The 5pπ level of BBe⁸⁺ at R = 2 bohr

An electron in ℝ³ has H = −½Δ − 5/r_A − 4/r_B in atomic units, with A and B fixed 2 apart. In ξ = (r_A+r_B)/2 and η = (r_B−r_A)/2, 5pπ has axial angular momentum m = 1, 3 nodes in ξ and no node in η. We enclose the 5pπ eigenvalue E.

Bounds are rounded outwards (lower ones down, upper ones up). Gaps and percentages come from the printed numbers, unless stated otherwise.

At R = 0 the level is the 5p state of charge 9, at −81/50. At large R, 5pπ becomes A's n = 5 parabolic state with n₁ = 3, n₂ = 0, at −1/2.

With E = −(1/2)p², 2r_Ar_B(H−E) splits into
X = −∂(ξ²−1)∂ + 1/(ξ²−1) + p²(ξ²−1) − 18ξ on ξ > 1 and Y = −∂(1−η²)∂ + 1/(1−η²) + p²(1−η²) − 2η on |η| < 1.
Let α be X's fourth eigenvalue, and β Y's lowest. Both grow with p, and they cancel at the p of 5pπ. So any p and λ with α ≥ λ ≥ −β prove E ≥ −(1/2)p², and the reverse inequalities prove the reverse.

For a lower bound take p = 1.555 and λ = −3.5, and put ν = 18/2p = 1800/311 and x = 3.11(ξ−1). Expand in Laguerre functions, f = √x e^(−x/2) Σ cₖLₖ⁽¹⁾(x), whose squared norms go as the binomials C(k+1,1). X is the diagonal 6.22(k+1) − ν(ν−1) − 18, plus D†D with D = x d/dx + x/2 − 1489/311, minus 1.555/(x+6.22). D†D is a sum of squares that link neighbouring k. The last term is −1/4 plus more squares, since f²x/(x+6.22) is the minimum of (f−d)² + xd²/6.22 over a second series d with coefficients dₖ. Dropping the squares that reach k ≥ 6 can only lower X + 3.5. It leaves a diagonal tail ≥ 1.07 and this form, exact in the proof and rounded here:
−36.24c₀² − 60.04c₁² − 71.40c₂² − 70.32c₃² − 56.80c₄² − 30.84c₅² + (4.288c₀ + 2c₁)² + 2(3.288c₁ + 3c₂)² + 3(2.288c₂ + 4c₃)² + 4(1.288c₃ + 5c₄)² + 5(0.2878c₄ + 6c₅)² + 0.25(c₀ − d₀)² + 0.5(c₁ − d₁)² + 0.75(c₂ − d₂)² + (c₃ − d₃)² + 1.25(c₄ − d₄)² + 1.5(c₅ − d₅)² + 0.08039(d₀ − d₁)² + 0.2412(d₁ − d₂)² + 0.4823(d₂ − d₃)² + 0.8039(d₃ − d₄)² + 1.206(d₄ − d₅)².
Gaussian elimination, here and below on the exact form, gives the pivots 0.330 (d₀), −17.8 (c₀), 0.802 (d₁), −30.1 (c₁), 1.40 (d₂), −24.6 (c₂), 2.12 (d₃), 15.2 (c₃), 2.94 (d₄), 1.08 (c₄), 2.19 (d₅), 81.4 (c₅). Each negative one counts an eigenvalue under λ, and with 3 negative pivots, α ≥ −3.5.

On series Σ (2l+1)uₗPₗ⁽¹⁾(η) of associated Legendre functions, Y − 3.5 has the form Σ C(l+1,2)[(2l+1)(l²+l−5.5)uₗ² + 2(l+2)(uₗ−uₗ₊₁)² + 2.418025(l+2)(l+3)(uₗ−uₗ₊₂)²/(2l+3)]. Dropping the squares that reach l ≥ 5 leaves a tail ≥ 24.5 and this symmetric 4×4 band matrix:
l | diagonal | to l+1 | to l+2 | pivot
1 | 1.303 | −6 | −5.803 | 1.30
2 | 58.23 | −24 | −20.73 | 30.6
3 | 362.8 | −60 | – | 253
4 | 1386 | – | – | 1336
With no negative pivot, β ≥ 3.5 and E ≥ −(1/2)(1.555)² ≥ −1.210.

For an upper bound keep every square, but set the coefficients with k ≥ 6 or l ≥ 5 to zero, which can only raise α and β. At p = 1.545, λ = −3.7 and ν = 600/103, X + 3.7 gives
−36.48c₀² − 60.60c₁² − 72.35c₂² − 71.75c₃² − 58.79c₄² − 33.47c₅² + (4.325c₀ + 2c₁)² + 2(3.325c₁ + 3c₂)² + 3(2.325c₂ + 4c₃)² + 4(1.325c₃ + 5c₄)² + 5(0.3252c₄ + 6c₅)² + 6(−0.6748c₅)² + 0.25(c₀ − d₀)² + 0.5(c₁ − d₁)² + 0.75(c₂ − d₂)² + (c₃ − d₃)² + 1.25(c₄ − d₄)² + 1.5(c₅ − d₅)² + 0.08091(d₀ − d₁)² + 0.2427(d₁ − d₂)² + 0.4854(d₂ − d₃)² + 0.8091(d₃ − d₄)² + 1.214(d₄ − d₅)² + 1.699d₅²,
with pivots 0.331 (d₀), −17.7 (c₀), 0.804 (d₁), −30.1 (c₁), 1.41 (d₂), −24.7 (c₂), 2.13 (d₃), 15.0 (c₃), 2.95 (d₄), −3.95 (c₄), 3.92 (d₅), 174 (c₅), so α < −3.7. Y − 3.7 gives Σ C(l+1,2)[(2l+1)(l²+l−5.7)uₗ² + 2(l+2)(uₗ−uₗ₊₁)² + 2.387025(l+2)(l+3)(uₗ−uₗ₊₂)²/(2l+3)], which is about −0.79 at (u₁, u₂, u₃, u₄) = (8, 1, 0, 0). So β < 3.7 and E < −1.193.

Keeping N Laguerre and L Legendre terms, and tuning p, gives these bounds on E. The spreads are the distances between the two bounds on α, and on β, at the true p.
N | L | α spread | β spread | lower | upper | gap/(−E) | time
0 | 0 | – | – | −2.13 | none | – | 6 ms
5 | 2 | 5 | 2 | −1.40 | −1.19 | 17% | 9 ms
6 | 4 | 0.0004 | 0.008 | −1.20232 | −1.20196 | 0.030% | 9 ms
6 | 6 | 0.0004 | 4×10⁻⁶ | −1.201988 | −1.201971 | 0.0014% | 9 ms
8 | 6 | 2×10⁻⁶ | 4×10⁻⁶ | −1.20198562 | −1.20198534 | 2.3×10⁻⁵% | 9 ms
10 | 8 | 4×10⁻⁸ | 7×10⁻¹⁰ | −1.2019854158 | −1.2019854140 | 1.5×10⁻⁷% | 10 ms
The first row, with no squares, solves 16p + 9/p − 81/p² = 18.25. With long cuts but one whole group of squares omitted, the bound is −1.85 without D†D (54% too low), −1.283 without p²(1−η²) (6.7% too low), −1.274 without 2(1−η) (6.0% too low) and −1.2056 without the differences of the dₖ (0.30% too low).

Uncertified, the eigenfunctions of X and Y for 5pπ have ⟨ξ⟩ = 2.925, ⟨ξ²⟩ = 12.82, ⟨η⟩ = 0.238 and ⟨η²⟩ = 0.250. So ⟨1/r_A⟩ = (2.925 + 0.238)/(12.82 − 0.250) = 0.252, ⟨1/r_B⟩ = (2.925 − 0.238)/(12.82 − 0.250) = 0.214. Their unrounded values give ⟨−½Δ⟩ = 0.912 and, by the virial theorem, dE/dR = 0.14.

Changing the number of η nodes from 0, cuts that reach a gap of 0.01% before rounding give:
level | ξ, η nodes | p | N | L | E
5pπ | 3, 0 | 1.6 | 6 | 5 | [−1.2020, −1.2019]
6dπ | 3, 1 | 1.5 | 7 | 5 | [−1.0573, −1.0571]
7fπ | 3, 2 | 1.3 | 8 | 6 | [−0.86367, −0.86364]
8gπ | 3, 3 | 1.2 | 11 | 7 | [−0.66407, −0.66406]
9hπ | 3, 4 | 1.0 | 14 | 7 | [−0.51332, −0.51328]